Moment hierarchy for the spin-1/2 Heisenberg model on the triangle-decorated martini lattice, J = (1, 1, 1, 1, 1)

Spins 1/2 sit on the infinite martini lattice with an extra site joined to both ends of every bond. Its 2D cell has ten sites (A1 to A3, B, C1 to C3, D1 to D3), and B(0,−1) is B shifted by (0,−1) cells. Each cell's 18 bonds form five symmetry classes:
class 1, J₁ = 1: A1–A2, A1–A3, A2–A3 (original bonds, making triangles)
class 2, J₂ = 1: A1–C1, A1–C3, A2–C1, A2–C2, A3–C2, A3–C3 (making hexagons)
class 3, J₃ = 1: A1–B(0,−1), A2–B, A3–B(−1,0) (original bonds, making three-arm stars)
class 4, J₄ = 1: A1–D3(0,−1), A2–D1, A3–D2 (making dimers)
class 5, J₅ = 1: B–D1, B–D2(1,0), B–D3 (making three-arm stars)
H = Σ J Sᵢ·Sⱼ counts each bond once, with ħ = 1. Bound the ground-state energy per site, e.

Bounds and proved ranges are rounded outwards (lower ends down, upper ends up), and a tiny safety margin can shift even round values. Gaps and percentages come from the printed numbers.

Let c₁, c₂, c₃, c₄, c₅ be the means of ⟨S·S⟩ over each class. Then e = 0.3 c₁ + 0.6 c₂ + 0.3 c₃ + 0.3 c₄ + 0.3 c₅. Adding angular momenta shows c₃ + c₄ + c₅ ≥ −3/4 on a triangle (A2, B, D1) and c₁ + 2c₂ ≥ −3/4 on a triangle (A1, A2, C1). Multiplying by 0.3 and 0.3 and summing gives e ≥ −0.4500.

Any state bounds e from above. These repeat a unit along the given cell vectors, perhaps with commuting or disjoint gates on top, so that interval arithmetic can evaluate them on the infinite lattice.
optimized unit | repeated by | e ≤
20 unentangled spins | (1,0) (1,−2) | −0.225 + 10⁻⁶
ten spins with 18 commuting gates exp(−iθSᶻSᶻ), one a bond, in local axes | (1,0) (0,1) | −0.3601
two 10-site clusters | (1,0) (1,−2) | −0.3831
two 10-site clusters joined by four 4-site gates | (1,0) (1,−2) | −0.3931

The matrix ⟨P†Q⟩ over any list of operators is positive semidefinite in every state. A ground state averaged over symmetries keeps its energy, so entries can be equated under translations and 6 point operations, and many vanish or coincide by spin symmetries and time reversal. Optimizing over the remaining entries, or moments, is a semidefinite program, whose dual certificate is verified in interval arithmetic. Lists are centred on A1, B, C1 and D1, with 1 included, and reach is the sum of an operator's sites' distances from the centre, in bonds. For example, with A1, A2, C1 as sites 0 to 2, the matrix's real part, summed over components, includes
P \ Q | S₀ | S₁ | S₂ | iS₀×S₁ | iS₀×S₂
S₀ | 3/4 | c₁ | c₂ | −c₁ | −c₂
S₁ | c₁ | 3/4 | c₂ | c₁ | 0
S₂ | c₂ | c₂ | 3/4 | 0 | c₂
iS₀×S₁ | −c₁ | c₁ | 0 | 3/8 − (1/2)c₁ | (1/2)c₂
iS₀×S₂ | −c₂ | 0 | c₂ | (1/2)c₂ | 3/8 − (1/2)c₂

rung | operators added (how many at each centre) | moments | e ≥ | relative gap to −0.3931 | uncertified c₁, c₂, c₃, c₄, c₅ | seconds
1 | Sᵢ to reach 1 (7+7+3+3) | 14 | −0.6751 | 72% | −0.37, −0.38, −0.38, −0.38, −0.38 | <0.1
2 | Sᵢ to reach 3 (32+34+20+24) | 107 | −0.6751 | 72% | −0.37, −0.38, −0.38, −0.38, −0.38 | <0.1
3 | Sᵢ·Sⱼ on bonds to reach 4 (24+30+15+16) | 203 | −0.4501 | 15% | −0.12, −0.31, −0.17, −0.29, −0.29 | <0.1
4 | Sᵢ×Sⱼ on bonds to reach 4 (24+30+15+16) | 391 | −0.4501 | 15% | −0.09, −0.33, −0.11, −0.32, −0.32 | 0.2
5 | rank-2 SᵢSⱼ on bonds to reach 4 (24+30+15+16) | 391 | −0.4499 | 14% | −0.08, −0.33, −0.08, −0.33, −0.34 | 0.3
6 | products of spins two steps apart to reach 2 (60+72+21+24) | 932 | −0.4280 | 8.9% | −0.05, −0.33, −0.06, −0.33, −0.33 | 0.8
7 | three-spin products to reach 2 (60+60+4+4) | 1242 | −0.4120 | 4.8% | −0.02, −0.33, −0.03, −0.33, −0.33 | 2
8 | products of spins two steps apart to reach 3 (102+108+39+48); three-spin products to reach 4 (168+156+64+68) | 4288 | −0.4084 | 3.9% | −0.005, −0.33, −0.02, −0.34, −0.33 | 27
Rank 2 is the symmetric traceless part of the tensor product, and pairs two steps apart get all three products. Three-spin products live on connected triples, as Sᵢ(Sⱼ·Sₖ) and Sᵢ·(Sⱼ×Sₖ). The levels of a five-arm star require 2c₁ + 2c₂ + c₃ ≥ −1.75, but rungs 1 and 2 have −1.88 and −1.88. Rung 3 has −1.03.

Starting from rung 7's −0.4120, each group of operators is either dropped or extended by one shell, and the extensions' gains were used to choose rung 8:
operators | e ≥ if dropped | next reach (how many) | moments | e ≥ if extended
Sᵢ | −0.4135 | 4 (58+58+40+42) | 1998 | −0.4120
Sᵢ·Sⱼ on bonds | −0.4123 | 5 (40+48+25+30) | 1496 | −0.4118
Sᵢ×Sⱼ on bonds | −0.4139 | 5 (40+48+25+30) | 1748 | −0.4118
rank-2 SᵢSⱼ on bonds | −0.4120 | 5 (40+48+25+30) | 2002 | −0.4120
products of spins two steps apart | −0.4138 | 3 (102+108+39+48) | 1778 | −0.4105
three-spin products | −0.4280 | 3 (108+108+36+36) | 1539 | −0.4107
Dropping three-spin products costs most, 0.016 or 85% of that rung's gap. Of the extensions that were run, that of products of spins two steps apart gains most, 0.0015 or 7.9% of that rung's gap. Adding Sᵢ·Sⱼ on bonds gained 0.225 at first, but only 0.0003 of that is lost by dropping them now.

Rung 8 raises the −0.4500 worked out above to −0.4084, with a separate certificate that isn't printed. So −0.4084 ≤ e ≤ −0.3931, which is 0.1681 to 0.1834 below the unentangled state's −0.225. Diagonalizing 20 sites with periods (1,0) (1,−2) gives an uncertified −0.3997. Minimizing and maximizing a mean under rung 7 and e ≤ −0.3931 bounds it too.
symmetry-averaged mean | rung 8, uncertified | best trial state | proved range
c₁ | −0.005 | 0.057 | −0.240 to 0.181
c₂ | −0.334 | −0.359 | −0.440 to −0.199
c₃ | −0.018 | 0.051 | not run
c₄ | −0.339 | −0.349 | not run
c₅ | −0.331 | −0.350 | −0.409 to −0.104
S·S on A1–C2 (2 steps) | −0.014 | not run | ≥ −0.225
S·S on A1–A2(0,−1) (2 steps) | 0.026 | not run | −0.207 to 0.224
S·S on A1–C2(0,−1) (3 steps) | −0.043 | not run | ≥ −0.381
S·S on A1–A2(−1,0) (3 steps) | −0.002 | not run | not run
S·S on A1–A1(1,0) (4 steps) | 0.007 | not run | not run

At other values of the spin S, rung 7 and a state with commuting gates, its repeating unit and angles chosen afresh for each row, give these bounds, beside the rung's uncertified means, all divided by S²:
S | e/S² ≥ | e/S² ≤ | relative gap | c₁ | c₂ | c₃ | c₄ | c₅ | S·S on A1–C2
1 | −1.3098 | −1.1015 | 19% | −0.27 | −0.96 | −0.36 | −0.92 | −0.91 | 0.33
3/2 | −1.1691 | −1.0303 | 13% | −0.31 | −0.81 | −0.41 | −0.77 | −0.77 | 0.43
2 | −1.0991 | −0.9953 | 10% | −0.34 | −0.74 | −0.44 | −0.70 | −0.70 | 0.50
5/2 | −1.0574 | −0.9744 | 8.5% | −0.36 | −0.70 | −0.45 | −0.66 | −0.65 | 0.56
3 | −1.0299 | −0.9606 | 7.2% | −0.38 | −0.67 | −0.46 | −0.63 | −0.63 | 0.61